Stretching zero-point energy of 2-thietanone

Consider the 4 bonds to hydrogen of 2-thietanone (SMILES O=C1CCS1), leaving out all other motion: 1 and 2 are C–H (1.102 Å, a = 1.94 Å⁻¹); 3 and 4 are C–H (1.099 Å, a = 1.95 Å⁻¹). With Δrᵢ a bond's extension and aᵢ its Morse parameter, let xᵢ = aᵢΔrᵢ ∈ ℝ, pᵢ = −i∂/∂xᵢ and yᵢ = 1 − exp(−xᵢ). Wilson's kinetic matrix and B3LYP/def2-SVP force constants, rounded and without couplings under 0.4%, give symmetric matrices g and f. In cm⁻¹, H = p·gp + y·fy, with

p·gp = 68.2(p₁² + p₂²) + 68.9(p₃² + p₄²) − 3.2p₁p₂ − 3.6p₃p₄,
y·fy = 35200(y₁² + y₂²) + 35500(y₃² + y₄²) + 370y₁y₂ + 470y₃y₄.

Bound its lowest eigenvalue E. All claims are about this model, not about experiment.

Bounds, including any figure marked "at least", are rounded outwards (lower ones down, upper ones up); within lower bounds, ε and d·η/2 are rounded up, and the bonds' energies down, while the full N is shrunk slightly. The percentages below come from the printed numbers.

Uncoupled, each bond would be a Morse oscillator with energy √(gᵢᵢfᵢᵢ) − gᵢᵢ/4, in all 2·1532.3499 + 2·1546.7283 = 6158.1564. Since |2gᵢⱼpᵢpⱼ| ≤ ε(gᵢᵢpᵢ² + gⱼⱼpⱼ²) for ε = |gᵢⱼ|/√(gᵢᵢgⱼⱼ), and likewise for f, paying for the cross terms leaves the shares (0.976, 0.976, 0.973, 0.973) of the gᵢᵢ and (0.994, 0.994, 0.993, 0.993) of the fᵢᵢ. So E ≥ 2·1509.45 + 2·1520.52 = 6059.94, and with one quantum in bond 1 the next level is at least 8979.

Completing a square with any vector field F(x) gives p·gp ≥ div F − F·g⁻¹F. Take F = N(y − η) for a matrix N with diagonal d, so that div F = Σdᵢ(1 − yᵢ), and put η = f⁻¹d/2. What remains is a quadratic form, and

E ≥ tr N − d·η/2 whenever f − Nᵀg⁻¹N ⪰ 0.

For N = diag(1535.1, 1535.1, 1548.4, 1548.4) that matrix has the pivots 628, 3.27, 679, 8.20, and E ≥ 6167 − 66.85. The choice N = √(gf) makes the matrix vanish. Its trace is half the sum of the harmonic frequencies 3070.3, 3097.0, 3126.7, 3158.0, which before their rounding is at least 6225.9676. It has d = (1549.24, 1549.24, 1563.74, 1563.74) and η = (0.0219, 0.0219, 0.0219, 0.0219), whose unrounded values give d·η/2 ≤ 68.1291. A rounded version that passes the test exactly is N = [1549.23, −14.1, 0, 0; −14.1, 1549.23, 0, 0; 0, 0, 1563.73, −15.25; 0, 0, −15.25, 1563.73], which gives 6157.792.

From above, take the product of exp(−bᵢ(1 − mᵢ)xᵢ + bᵢyᵢ), with b = (22.72, 22.72, 22.7, 22.7) and means ⟨y⟩ = m = (0.0219, 0.0219, 0.0219, 0.0219). Its energy is 3045.348 (kinetic) + 3044.994 (variances) + 68.220 (m·fm). Ritz's method multiplies it by polynomials in y. Each distance below is to the best opposite bound, 6157.844118 or 6157.844119, relative to the anharmonic correction 68.1291.

method | bound | distance | time
N diagonal | ≥ 6100.15 | 85% | 30 ms
N on bonds that meet (8 entries) | ≥ 6157.8385 | 0.0082% | 20 ms
N full (16 entries) | ≥ 6157.8385 | 0.0082% | 4 ms
degree 0 (1 function) | ≤ 6158.57 | 1.1% | 20 ms
degree 2 (15 functions) | ≤ 6157.855 | 0.016% | 20 ms
degree 4 (70 functions) | ≤ 6157.844129 | 1.6×10⁻⁵% | 30 ms
degree 6 (210 functions) | ≤ 6157.844119 | 1.5×10⁻⁶% | 50 ms

Temple's inequality, with the variance 0.0007875 at degree 6 and the next level's bound 8979, gives E ≥ 6157.844118. That beats the full N. So 6157.844118 ≤ E ≤ 6157.844119 for 2-thietanone, and the uncoupled value is too high by at least 0.31.

Forcing some entries of N to zero, and maximizing its trace again, shows what the 4 kinds of pair with the largest |NᵢⱼNⱼᵢ| are worth; the loss is the fall in the lower bound. Couplings are relative to the geometric mean of the diagonal, and the correlation of the y's is the Ritz state's.

pairs | bonds | in g | in f | correlation | loss
(3,4) | C–H, C–H | −0.026 | 0.007 | −0.016 | 30
(1,2) | C–H, C–H | −0.023 | 0.005 | −0.014 | 28
(1,3) (2,4) | C–H, C–H | 0 | 0 | 0.000 | <0.3
(1,4) (2,3) | C–H, C–H | 0 | 0 | 0.000 | <0.3

For other masses, recalculate the full N, and the Ritz value at degree 6 with b and m adapted to the new g. A deuteron on bond 1 makes g₁₁ = 36.75 and 5753.4857 ≤ E ≤ 5753.4918. A deuteron on bond 3 makes g₃₃ = 37.12 and 5749.5383 ≤ E ≤ 5749.5444. In this model deuterium therefore prefers bond 3 (C–H), by at least 3.9 cm⁻¹.

Gaps and ratios use the printed bounds unless stated. Intermediate decimals and uncertified values are each rounded from full precision. The final lower bound is from Temple's inequality. The rounded N that is printed proves less.